Ground state of 28 particles with the Riesz repulsion 1/r⁶ in a 3D harmonic trap

28 identical classical particles move in 3 dimensions, each with the energy U = ρ²/2 at distance ρ from the centre. Each of the 378 pairs adds v = 1/r⁶, with r the straight-line distance. Enclose the lowest energy E₀ over all configurations.

Bounds are rounded outwards (lower ones down, upper ones up). Gaps come from the printed bounds.

The tangent in r² at r = 1.9 gives v ≥ 0.085023 − 0.017665r² (rounded outwards). As Σ_pairs r² ≤ 28 Σρ², each particle is left with U − 0.49462ρ² ≥ 0, and E₀ ≥ 32.1.

The best of 600 numerical descents (point group C3), with its particles grouped by ρ, and with distances and energies from the unrounded positions:
particles | ρ | nearest r | ΣU | Σv within
4 | 0.79 | 1.28 to 1.3 | 1.2483 | 1.3045
24 | 1.57 to 2.04 | 1.3 to 1.37 | 42.3644 | 8.4603
Pairs between rows add 4.7728. The total, verified and rounded up, gives E₀ ≤ 58.16.

Let K(x, x′) = Σ_m K_m(ρ, ρ′) P_m(cos γ), with Legendre polynomials of the angle γ at the centre. If each K_m is a positive semidefinite form in a few functions of ρ, then Σ_ij K, with i = j included, is a sum of squares. Subtracting it and sharing the one-body terms among the pairs gives E₀ ≥ 378 min [v − 2K(x, x′) + W(x) + W(x′)] with W = [U − K(x, x)]/27. With functions adapted to the trial configuration above, a semidefinite program picks K at sampled positions, and the minimum is then bounded rigorously on small cells, and far out by the growth of U. Its dual, the relaxed optimum, is a pair distribution that no configuration need have. The table gives its (uncertified) particle count and mean ρ in zones cut midway between the rows above. Gaps are relative to 28a|v′(a)| = 29.0, with a = 1.34 the median nearest distance.
functions for m = 0, 1, … | relaxed optimum | lower bound | gap | seconds
3 1 1 1 | 20.55 at 1.06, 7.45 at 1.95 | 36.0 | 76% | 6.3
4 2 2 1 1 1 | 4.2 at 0.57, 23.8 at 1.65 | 47.3 | 37% | 6.2
5 3 3 2 2 1 1 1 | 4.98 at 0.86, 23.02 at 1.8 | 54.71 | 12% | 5.4
6 4 4 3 3 2 2 2 1 1 | 5.22 at 0.88, 22.78 at 1.88 | 57.14 | 3.5% | 6.8
7 5 5 4 4 3 3 2 2 2 1 1 1 | 4.56 at 0.84, 23.44 at 1.88 | 57.58 | 2.0% | 9.4

Of the best kernel's gap of 0.58 (with shares from unrounded values), 18% is the trial's Σ_ij K, led by m = 6 (5%) and m = 4 (5%). Passing from sampled positions to whole cells loses 20%, and the rest is pairs above the minimum.

The number n of particles with ρ < 1.1875 is 4 in the trial and 4.56 in the best kernel's relaxed optimum. Once n is fixed, pairs with two, one or no particles there can have separate minima. For n = 4 a new kernel gives 6 × 0.14716 + 96 × 0.15176 + 276 × 0.15284 ≥ 57.63. One more kernel is made for n = 0 to 3 together and one for n = 5 to 28 together (25 s in all), and each n takes the best bound from any kernel, the earlier ones included:
n | E, at least
0 | 58.02
1 | 57.94
2 | 57.84
3 | 57.72
4 | 57.63
5 | 57.62
6 | 57.65
7 | 57.69
8 | 57.72
9 | 57.75
10 | 57.79
11 | 57.82
12 | 57.86
13 | 57.90
14 | 57.94
15 | 57.98
16 | 58.03
17 | 58.07
18 | 58.12
19 to 28 | 58.17
Bounds above 58.16 rule out all but n = 0 to 18 for a ground state. In all, 57.62 ≤ E₀ ≤ 58.16, a gap of 1.9% against the tangent's 90%.